Rearrangement and entropy for a lopsided well

(a) A particle on the line has H = −d²/dx² + v (ħ²/2m = 1), with v = x⁶ for x < 0 and v = 729x⁶/64 for x > 0. Enclose its lowest energy E₀.
(b) As in (a), with v = 64x⁶ in place of 729x⁶/64.
(c) As in (a), with v = 729x⁶ in place of 729x⁶/64.

Bounds are rounded outwards (lower ones down, upper ones up), and Γ(7/6) is rounded up. Gaps and percentages come from the rounded numbers as printed.

(a) The set v < s⁶ has the length s + 2s/3 = 5s/3, as it has for V = 46656x⁶/15625. Symmetric decreasing rearrangement of ψ raises neither the kinetic nor the potential energy when v is replaced by V, so V's ground level is below E₀. V's ground state is even, so work on x > 0. For real W(x), integrating ‖ψ′ + Wψ‖² by parts gives −d²/dx² + V = A†A + U, with A = d/dx + W and U = V + W′ − W² (W(0) = 0 leaves no boundary term). As A†A ≥ 0, E₀ ≥ inf U, and a number lies under U if the difference can be written with no negative term. With W = bx³ + ax, U = (46656/15625 − b²)x⁶ − 2abx⁴ + (3b − a²)x² + a, and inf U is largest near a = 1.41 and b = 0.998. For W = 27x³/25 + 7x/5,
  W′ = 81x²/25 + 7/5 and W² = 729x⁶/625 + 378x⁴/125 + 49x²/25
  U = 28431x⁶/15625 − 378x⁴/125 + 32x²/25 + 7/5
  U − 7/5 = 28431x⁶/15625 − 378x⁴/125 + 32x²/25 = (28431/15625)x²(x² − 875/1053)² + 23x²/975 ≥ 0
so E₀ ≥ 7/5 = 1.4.

The logarithmic Sobolev inequality and Gibbs's principle give βE₀ ≥ 1 + ln(√(πβ)/Z), where Z = ∫e^(−βv). Here Z = (5/3)Γ(7/6)/β^(1/6), with Γ(7/6) ≤ 0.928. At β = 1/2, the entropy bound is E₀ ≥ [1 + (2/3)ln(1/2) + ln((3/5)√π/0.928)]/(1/2) > 1.348.

Join exp(−x²/(2α²)) on the left to exp(−x²/(2δ²)) on the right. The joined Gaussian has the energy 1/(2αδ) + (15α⁷/8 + 10935δ⁷/512)/(α + δ), and α = 3/4 and δ = 1/2 give E₀ ≤ 4/3 + 10935/32768 < 1.668.

So 1.400 ≤ E₀ ≤ 1.668, a gap of 18% of the zero-point energy. Numerically (uncertified) E₀ ≈ 1.5143. On the same scale the lower bounds 1.400 and 1.348 miss it by 7.5% and 11%, and the upper by 10%.

(b) The set v < s⁶ has the length s + s/2 = 3s/2, as it has for V = 4096x⁶/729. With W = bx³ + ax, U = (4096/729 − b²)x⁶ − 2abx⁴ + (3b − a²)x² + a, and inf U is largest near a = 1.65 and b = 1.37. For W = 7x³/5 + 33x/20,
  W′ = 21x²/5 + 33/20 and W² = 49x⁶/25 + 231x⁴/50 + 1089x²/400
  U = 66679x⁶/18225 − 231x⁴/50 + 591x²/400 + 33/20
  U − 33/20 = 66679x⁶/18225 − 231x⁴/50 + 591x²/400 = (17787/4925)x²(x² − 197/308)² + 33808x⁶/718065 ≥ 0
so E₀ ≥ 33/20 = 1.65.

Here Z = (3/2)Γ(7/6)/β^(1/6), with Γ(7/6) ≤ 0.928. At β = 2/5, the entropy bound is E₀ ≥ [1 + (2/3)ln(2/5) + ln((2/3)√π/0.928)]/(2/5) > 1.57.

The joined Gaussian has the energy 1/(2αδ) + (15α⁷/8 + 120δ⁷)/(α + δ), and α = 4/5 and δ = 2/5 give E₀ ≤ 25/16 + 1536/3125 < 2.06.

So 1.65 ≤ E₀ ≤ 2.06, a gap of 23% of the zero-point energy. Numerically (uncertified) E₀ ≈ 1.794. On the same scale the lower bounds 1.65 and 1.57 miss it by 8.0% and 12%, and the upper by 15%.

(c) The set v < s⁶ has the length s + s/3 = 4s/3, as it has for V = 729x⁶/64. With W = kx³ + bx² + ax, U = (729/64 − k²)x⁶ − 2bkx⁵ − (2ak + b²)x⁴ − 2abx³ + (3k − a²)x² + 2bx + a, and inf U is largest near a = 2.19, b = −0.735 and k = 2.73. For W = 8x³/3 − 2x²/3 + 13x/6,
  W′ = 8x² − 4x/3 + 13/6 and W² = 64x⁶/9 − 32x⁵/9 + 12x⁴ − 26x³/9 + 169x²/36
  U = 2465x⁶/576 + 32x⁵/9 − 12x⁴ + 26x³/9 + 119x²/36 − 4x/3 + 13/6
  U − 61/30 = (x − 1/5)²[(x − 4/5)²(2465x²/576 + 1163x/96 + 63929/121200) + (978123/161600)(x − 5842/8565)²] + (1/64)(x − 2/3)² + 7x/2500 + 7/28125 ≥ 0
so E₀ ≥ 61/30 > 2.03.

Here Z = (4/3)Γ(7/6)/β^(1/6), with Γ(7/6) ≤ 0.928. At β = 1/3, the entropy bound is E₀ ≥ [1 + (2/3)ln(1/3) + ln((3/4)√π/0.928)]/(1/3) > 1.88.

The joined Gaussian has the energy 1/(2αδ) + (15α⁷/8 + 10935δ⁷/8)/(α + δ), and α = 5/6 and δ = 1/3 give E₀ ≤ 9/5 + 122455/124416 < 2.79.

So 2.03 ≤ E₀ ≤ 2.79, a gap of 35% of the zero-point energy. Numerically (uncertified) E₀ ≈ 2.193. On the same scale the lower bounds 2.03 and 1.88 miss it by 7.4% and 14%, and the upper by 27%.